The best order of 6 unequal ions in a linear harmonic trap

6 classical particles move on the x axis: 3 of kind A (charge q = 2, trap energy x²), 1 of kind B (charge q = 3, trap energy 1.5x²) and 2 of kind C (charge q = 4, trap energy 2x²). A pair at distance r adds qq′/r. Find the order in the ground state, and enclose its energy E₀.

Bounds, including the cost of other orders, are rounded outwards (lower ones down, upper ones up), and the closest rival's energy down and its slack up. Percentages come from the printed bounds.

Clusters first. Write each trap energy as kx²/2. The k total 17, so Lagrange's identity bounds the trap energy below by Σ_pairs kk′r²/34, and each pair can be minimized alone.
pair | number | energy | best r | minimum
AA | 3 | (2/17)r² + 4/r | 2.571 | 2.3335
AB | 3 | (3/17)r² + 6/r | 2.571 | 3.5002
AC | 6 | (4/17)r² + 8/r | 2.571 | 4.6669
BC | 2 | (6/17)r² + 12/r | 2.571 | 7.0004
CC | 1 | (8/17)r² + 16/r | 2.571 | 9.3339
So E₀ ≥ 68.83. The sum of a triple's three such pair energies has the minimum (certified as below) AAA 7.8105 (×1), ABA 10.2899 (×3), ACA 12.7206 (×6), ACB 16.6384 (×6), ACC 20.5103 (×3), BCC 25.9154 (×1). Each pair lies in 4 triples, and dividing the total by 4 gives E₀ ≥ 75.57. The 15 clusters of 4, divided by 6, give 80.96. The 6 clusters of 5, divided by 4, give 85.40.

In a fixed order each pair energy is convex in x′ − x, so it lies above its tangent at trial positions, a constant force qq′/r². The particles then decouple. With G the net force on one from the others, minimizing kx²/2 − Gx gives E ≥ E_trial − Σ (kx − G)²/(2k) for that whole order. Take AACCBA at −3.08, −2.02, −0.85, 0.52, 1.82, 3.04. For each later particle, a row gives the distance, the pair energy and the force on that particle.
A₁ | 1.06, 3.7736, 3.56 | 2.23, 3.5874, 1.609 | 3.6, 2.2222, 0.617 | 4.9, 1.2245, 0.25 | 6.12, 0.6536, 0.107
A₂ | 1.17, 6.8376, 5.844 | 2.54, 3.1496, 1.24 | 3.84, 1.5625, 0.407 | 5.06, 0.7905, 0.156
C₃ | 1.37, 11.6788, 8.525 | 2.67, 4.4944, 1.683 | 3.89, 2.0566, 0.529
C₄ | 1.3, 9.2308, 7.101 | 2.52, 3.1746, 1.26
B₅ | 1.22, 4.918, 4.031
particle | G | kx | slack
A₁ | −6.143 | −6.16 | 7.2×10⁻⁵
A₂ | −4.087 | −4.04 | 0.00055
C₃ | −3.284 | −3.4 | 0.0017
C₄ | 2.021 | 2.08 | 0.00044
B₅ | 5.41 | 5.46 | 0.00042
A₆ | 6.083 | 6.08 | 2.3×10⁻⁶
The rows' pair energies sum to 11.4613 + 12.3402 + 18.2298 + 12.4054 + 4.918, and the trap adds 29.7628. The minimum for AACCBA is therefore in [89.1143, 89.1176].

trial for AACCBA | lower | upper | gap/E₀
equal spacing 1.2 from −3.1, matched to the equilibrium | 86.1 | 89.7 | 4.0%
equilibrium rounded to 0.1 | 88.69 | 89.18 | 0.55%
equilibrium rounded to 0.01 | 89.1143 | 89.1176 | 0.0037%
equilibrium rounded to 0.001 | 89.117142 | 89.117190 | 5.4×10⁻⁵%
Measured from the final upper bound, the cluster bounds leave 23%, 15%, 9.2% and 4.2%.

The closest rival, AABCCA, taken at −3.11, −2.06, −1.02, 0.22, 1.63, 2.99, has the unbalanced forces 0.033, −0.083, 0.095, 0.094, −0.145, 0.025, so it can't go below its energy less its slack, 89.311 − 0.008 = 89.303. Certifying all 30 orders (up to reflection) at their equilibria, in interval arithmetic, took 0.04 s. The table has the lowest 14 and the highest two.
rank | order | spacings | E, at least
1 | AACCBA | 1.06, 1.17, 1.37, 1.30, 1.22 | 89.117184
2 | AABCCA | 1.05, 1.04, 1.24, 1.40, 1.36 | 89.310
3 | AACBCA | 1.06, 1.17, 1.24, 1.27, 1.36 | 89.329
4 | ABCACA | 1.22, 1.29, 1.09, 1.12, 1.35 | 89.483
5 | ABACCA | 1.20, 1.02, 1.09, 1.40, 1.36 | 89.483
6 | AACCAB | 1.06, 1.17, 1.36, 1.14, 1.13 | 89.529
7 | ACABCA | 1.35, 1.11, 0.97, 1.26, 1.35 | 89.742
8 | AAACCB | 1.04, 0.90, 1.09, 1.37, 1.44 | 89.744
9 | AACACB | 1.05, 1.16, 1.08, 1.10, 1.43 | 89.798
10 | ACACAB | 1.35, 1.12, 1.08, 1.13, 1.13 | 89.901
11 | ACCAAB | 1.36, 1.39, 1.08, 0.87, 1.11 | 89.952
12 | AABCAC | 1.04, 1.04, 1.23, 1.11, 1.21 | 90.15
13 | AACBAC | 1.05, 1.16, 1.22, 0.99, 1.20 | 90.21
14 | AAACBC | 1.03, 0.90, 1.09, 1.24, 1.37 | 90.22
29 | CAABAC | 1.18, 0.84, 0.94, 0.98, 1.19 | 91.62
30 | CAAABC | 1.17, 0.83, 0.81, 0.95, 1.34 | 91.79
The first equilibrium's energy is at most 89.117185. So 89.117184 ≤ E₀ ≤ 89.117185, and the ground state is AACCBA. Any inequivalent order costs at least 0.19 more, about 0.21% of E₀.